Classical Heisenberg spins on the edge-decorated honeycomb lattice, with J₁, J₂, J₃, J₄ and J₅

The infinite edge-decorated honeycomb lattice has sites (2,0), (0,2) of type A and (3,0), (1,1), (0,3) of type B, repeated with periods (2,2) and (−2,4), with metric R² = x² + xy + y². Each site has a classical unit vector S in three dimensions, and H = Σ J Sᵢ·Sⱼ, counting each pair once, with couplings labelled by symmetry class.

class | R² | example | pairs per site
1 | 1 | (2,0) to (1,1), A–B | 6/5
2 | 3 | (3,0) to (1,1), B–B | 6/5
3 | 4 | (2,0) to (0,2), A–A | 3/5
4 | 7 | (0,2) to (3,0), A–B | 12/5
5 | 9 | (3,0) to (0,3), B–B | 6/5

Bound the ground-state energy per site, E₀, for (J₁, J₂, J₃, J₄, J₅) = (5, 2, 2, −1, −1), (−12, 9, −6, 13, 6), (−10, −4, 2, 1, 1) and (20, −2, −4, −7, 2).

Decimal bounds are rounded outwards (lower ones down, upper ones up). Gaps come from the printed bounds.

The Luttinger–Tisza method relaxes |S| = 1 on every site to ⟨|S|²⟩ = 1 on average. The energy is then a quadratic form in Fourier modes, so E₀ ≥ min λ(k), where λ is the lowest eigenvalue of Λ = ½ Σ J e^(ik·r), summed over the separations r from one sublattice to another. Here k·r = ux + vy, and the sublattices are those of (0,2), (2,0), (1,1), (0,3) and (3,0). The nonzero upper entries are
Λ₁₂ = (1/2)J₃(e^(i(2u−2v)) + e^(2iv) + e^(−2iu))
Λ₁₃ = (1/2)J₁ e^(i(u−v)) + (1/2)J₄(e^(i(−u+3v)) + e^(i(−3u+v)))
Λ₁₄ = (1/2)J₁ e^(iv) + (1/2)J₄(e^(i(2u−3v)) + e^(i(−2u−v)))
Λ₁₅ = (1/2)J₁ e^(−iu) + (1/2)J₄(e^(i(3u−2v)) + e^(i(u+2v)))
Λ₂₃ = (1/2)J₁ e^(i(−u+v)) + (1/2)J₄(e^(i(3u−v)) + e^(i(u−3v)))
Λ₂₄ = (1/2)J₁ e^(−iv) + (1/2)J₄(e^(i(2u+v)) + e^(i(−2u+3v)))
Λ₂₅ = (1/2)J₁ e^(iu) + (1/2)J₄(e^(i(−u−2v)) + e^(i(−3u+2v)))
Λ₃₄ = J₂ cos(u−2v) + J₅ cos 3u
Λ₃₅ = J₂ cos(2u−v) + J₅ cos 3v
Λ₄₅ = J₂ cos(u+v) + J₅ cos(3u−3v)

Symmetric points of the zone, with some exact eigenvalues, are:
k₁ = (0°, 0°): −J₂ − J₅ (×2), −3J₃/2, and two more
k₂ = (60°, 0°): 2J₅ − J₂, and four more
k₃ = (60°, 30°): J₅ − J₂, and four more

For (5, 2, 2, −1, −1), in terms of each class's mean C = ⟨Sᵢ·Sⱼ⟩, the energy per site is E = 6C₁ + (12/5)C₂ + (6/5)C₃ − (12/5)C₄ − (6/5)C₅ ≥ −66/5. A squared sum of the spins a, b, c, … of a cluster is never negative, and averaging it over the cluster's symmetry images constrains these means. Brackets give the classes of its pairs. Elaborate squares can do better than simple ones, but are listed only where they match the best bound from λ.
On the 4-site cluster a (2,0), b (3,0), c (0,2), d (0,3) [ab, cd in class 1; ac in 3; ad, bc in 4; bd in 5], ⟨|a + b − c − d|²⟩ = 4 + 4C₁ − 2C₃ − 4C₄ − 2C₅, so L₁ = 2 + 2C₁ − C₃ − 2C₄ − C₅ ≥ 0.
On the centred triangle a (2,−1), b (2,0), c (3,0), d (1,1) [ab, bc, bd in 1; ac, ad, cd in 2], ⟨|a + b + c + d|²⟩ = 4 + 6C₁ + 6C₂, so L₂ = 2 + 3C₁ + 3C₂ ≥ 0.
On (2,0), (1,1), (0,2) [ab, bc in 1; ac in 3], L₃ = ⟨|a + b + c|²⟩ = 3 + 4C₁ + 2C₃ ≥ 0.
On (2,−1), (3,0), (0,2) [ab in 2; ac, bc in 4], L₄ = ⟨|a + b − c|²⟩ = 3 + 2C₂ − 4C₄ ≥ 0.
On (2,0), (3,0), (0,3) [ab in 1; ac in 4; bc in 5], L₅ = ⟨|a + b − c|²⟩ = 3 + 2C₁ − 2C₄ − 2C₅ ≥ 0. So E + 209/35 = (6/35)L₁ + (22/35)L₂ + (24/35)L₃ + (9/35)L₄ + (18/35)L₅ ≥ 0.
In floating point, λ = −3, −4.2915, −5.4749 at the symmetric points. The least found is −5.4749, at k₃. A grid of N steps along each reciprocal period misses at most B(2π/N)²/8, where B sums bounds on Λ's second derivatives in those phases. With B = 53/9, the grids N = 8, 64, 8192 (refined only where needed, in interval arithmetic) each have the least λ = −5.47494, and so prove E₀ ≥ −5.93, −5.4821, −5.4750, in 0.5 s. The eigenvector at (60°, 30°) would need |S|² in about the ratio 0.61 : 0.61 : 0 : 0 : 1 on the sublattices.
Lyons and Kaplan fix ⟨|S|²⟩ on each type of site, so a shift of Λ’s diagonal that sums to zero costs unit spins nothing. Adding 9/5 on A and −6/5 on B lifts the least λ to −5.2498, at k₃. With B = 53/9, the grid N = 8192 has the least λ = −5.24975, and so proves E₀ ≥ −5.2498, in 0.1 s.
Coplanar spins at azimuth k·r + φ on the site at r (one φ for each sublattice), with k = (99.6°, 0°), φ = (0°, 0°, 0°, 180°, 0°), all at polar angle 90° (as whenever none is given), have C = (−0.4445, −0.2036, −0.2963, 0.4198, 0.0122) and E ≤ −4.5333. Noncoplanar spins, optimized in the 20-site cell with periods (4,4), (−4,8) (directions not listed), have C = (−0.57735, 0, −0.33333, 0.57735, 0) and E ≤ −5.2497. So −5.2498 ≤ E₀ ≤ −5.2497. Relative to the size of the upper bound, the gaps were 151% (bonds), 14% (squares), 4.3% (Luttinger–Tisza) and 0.0019% (Lyons–Kaplan, all from the grid and rounding).

For (−12, 9, −6, 13, 6), E = −(72/5)C₁ + (54/5)C₂ − (18/5)C₃ + (156/5)C₄ + (36/5)C₅ ≥ −336/5.
On a (2,−1), b (3,0), c (1,1), d (0,2) [cd in 1; ab, ac, bc in 2; ad, bd in 4], L₆ = ⟨|a + b − c + 2d|²⟩ = 7 − 4C₁ − 2C₂ + 8C₄ ≥ 0.
On the sites of L₂, ⟨|a − b + c + d|²⟩ = 4 − 6C₁ + 6C₂, so L₇ = 2 − 3C₁ + 3C₂ ≥ 0.
On a (2,−1), b (2,0), c (3,0), d (0,2) [ab, bc in 1; ac in 2; bd in 3; ad, cd in 4], ⟨|a − b + c + d|²⟩ = 4 − 4C₁ + 2C₂ − 2C₃ + 4C₄, so L₈ = 2 − 2C₁ + C₂ − C₃ + 2C₄ ≥ 0.
On the sites of L₄, L₉ = ⟨|a + b + c|²⟩ = 3 + 2C₂ + 4C₄ ≥ 0.
On (1,−2), (−2,1), (1,1) [all pairs in class 5], ⟨|a + b + c|²⟩ = 3 + 6C₅, so L₁₀ = 1 + 2C₅ ≥ 0. So E + 158/5 = (6/5)L₆ + (4/5)L₇ + (18/5)L₈ + (18/5)L₉ + (18/5)L₁₀ ≥ 0.
Here λ = −15.4663, −22.4136, −25.4119 at the symmetric points. The least found is −29.8783, at k = (36.8°, 0°). With B = 367/9, the grids N = 8, 64, 8192 have the least λ = −29.4964, −29.8775, −29.8783, and so prove E₀ ≥ −32.7, −29.927, −29.8784, in 0.1 s. The eigenvector there would need |S|² = (0.95, 0.95, 1.55, 0, 1.55) on the sublattices.
Adding −6/5 on A and 4/5 on B lifts the least λ to −29.8597, at k = (37°, 0°). With B = 367/9, the grid N = 8192 has the least λ = −29.85969, and so proves E₀ ≥ −29.8597, in 0.2 s. The eigenvector there would need |S|² = (1.00, 1.00, 1.50, 0, 1.50) on the sublattices.
Coplanar spins with k = (38.5°, 19.3°), φ = (0°, 177°, −91.5°, −91.5°, 88.5°) have C = (0.41751, −0.02241, −0.60063, −0.55138, −0.49925) and E ≤ −24.8895. Noncoplanar spins with k = (0°, −38.3°), φ = (0°, 180°, −90°, 90°, 0°) and polar angles (74.3°, 74.3°, 77.1°, 77.1°, 180°) have C = (0.33781, −0.20562, −0.37889, −0.52751, −0.44894) and E ≤ −25.4118. Noncoplanar spins, optimized in the 35-site cell with periods (10,−2), (2,8) (directions not listed), have C = (0.463448, −0.111758, −0.406280, −0.594968, −0.423722) and E ≤ −28.0318. So −29.8597 ≤ E₀ ≤ −28.0318. The gaps were 140% (bonds), 13% (squares), 6.6% (Luttinger–Tisza) and 6.5% (Lyons–Kaplan).

For (−10, −4, 2, 1, 1), E = −12C₁ − (24/5)C₂ + (6/5)C₃ + (12/5)C₄ + (6/5)C₅ ≥ −108/5.
On (3,0), (1,1), (0,2) [bc in 1; ab in 2; ac in 4], ⟨|a − 2b + c|²⟩ = 6 − 4C₁ − 4C₂ + 2C₄, so L₁₁ = 3 − 2C₁ − 2C₂ + C₄ ≥ 0.
On the sites of L₆, L₁₂ = ⟨|a + b − 2c + d|²⟩ = 7 − 4C₁ − 6C₂ + 4C₄ ≥ 0.
On the sites of L₃, ⟨|a − 2b + c|²⟩ = 6 − 8C₁ + 2C₃, so L₁₃ = 3 − 4C₁ + C₃ ≥ 0.
On the sites of L₈, L₁₄ = ⟨|a − 2b + c + d|²⟩ = 7 − 8C₁ + 2C₂ − 4C₃ + 4C₄ ≥ 0.
On a (2,0), b (3,0), c (1,1), d (0,3) [ab, ac in 1; bc, cd in 2; ad in 4; bd in 5], L₁₅ = ⟨|a + b − 2c + d|²⟩ = 7 − 2C₁ − 8C₂ + 2C₄ + 2C₅ ≥ 0. So E + 193/15 = (2/15)L₁₁ + (1/30)L₁₂ + (32/15)L₁₃ + (7/30)L₁₄ + (3/5)L₁₅ ≥ 0.
Here λ = −12.2819, −11.1437, −12.4403 at the symmetric points. The least found is −12.4771, at k = (41°, 20.5°). With B = 9, the grids N = 8, 64, 8192 have the least λ = −12.4731, −12.4770, −12.47707, and so prove E₀ ≥ −13.17, −12.488, −12.4771, in 0.3 s. The eigenvector there would need |S|² in about the ratio 0.59 : 0.59 : 1 : 1 : 0.34 on the sublattices.
Adding −27/20 on A and 9/10 on B lifts the least λ to −12.4036, at k = (24.8°, −24.8°). With B = 9, the grid N = 8192 has the least λ = −12.40356, and so proves E₀ ≥ −12.4036, in 0.4 s.
Coplanar spins with k = (15.9°, −15.9°), φ = (0°, −3.4°, −1.7°, −1.7°, −1.7°) have C = (0.92384, 0.78201, 0.71042, 0.52746, 0.41731) and E ≤ −12.2205. Noncoplanar spins, optimized in the 20-site cell with periods (4,4), (−4,8) (directions not listed), have C = (0.816497, 0.500000, 0.333333, 0, −0.500000) and E ≤ −12.3979. So −12.4036 ≤ E₀ ≤ −12.3979. The gaps were 74% (bonds), 3.8% (squares), 0.64% (Luttinger–Tisza) and 0.046% (Lyons–Kaplan).

For (20, −2, −4, −7, 2), E = 24C₁ − (12/5)C₂ − (12/5)C₃ − (84/5)C₄ + (12/5)C₅ ≥ −48.
On the sites of L₂, L₁₆ = ⟨|a + 2b + c + d|²⟩ = 7 + 12C₁ + 6C₂ ≥ 0.
On the sites of L₁₁, L₁₇ = ⟨|b + c − a|²⟩ = 3 + 2C₁ − 2C₂ − 2C₄ ≥ 0.
On the sites of L₈, ⟨|a + b + c − d|²⟩ = 4 + 4C₁ + 2C₂ − 2C₃ − 4C₄, so L₁₈ = 2 + 2C₁ + C₂ − C₃ − 2C₄ ≥ 0. So E + 27 = (9/10)L₃ + (6/5)L₁₀ + (3/10)L₁₆ + (21/5)L₁₇ + (21/5)L₁₈ ≥ 0.
Here λ = −10.9373, −24.9307, −23.0624 at the symmetric points. The least found is −25.0186, at k = (56°, 0°). With B = 67/3, the grids N = 8, 64, 8192 have the least λ = −24.8433, −25.0182, −25.01856, and so prove E₀ ≥ −26.6, −25.046, −25.0186, in 0.1 s. The eigenvector there would need |S|² = (1.16, 1.16, 1.34, 0, 1.34) on the sublattices.
Adding 39/10 on A and −13/5 on B lifts the least λ to −24.8069, at k = (55.8°, 0°). With B = 67/3, the grid N = 8192 has the least λ = −24.806897, and so proves E₀ ≥ −24.8069, in 0.1 s. The eigenvector there would need |S|² = (1.00, 1.00, 1.50, 0, 1.50) on the sublattices.
Coplanar spins with k = (55.3°, 27.6°), φ = (0°, −133.7°, 113.1°, 113.1°, −66.9°) have C = (−0.69401, 0.25151, −0.01050, 0.28433, −0.40511) and E ≤ −22.9836. Noncoplanar spins, optimized in the 30-site cell with periods (6,−6), (6,6) (directions not listed), have C = (−0.664896, 0.166667, −0.105184, 0.426072, −1/3) and E ≤ −24.0630. So −24.8069 ≤ E₀ ≤ −24.0630. The gaps were 99% (bonds), 12% (squares), 4.0% (Luttinger–Tisza) and 3.1% (Lyons–Kaplan).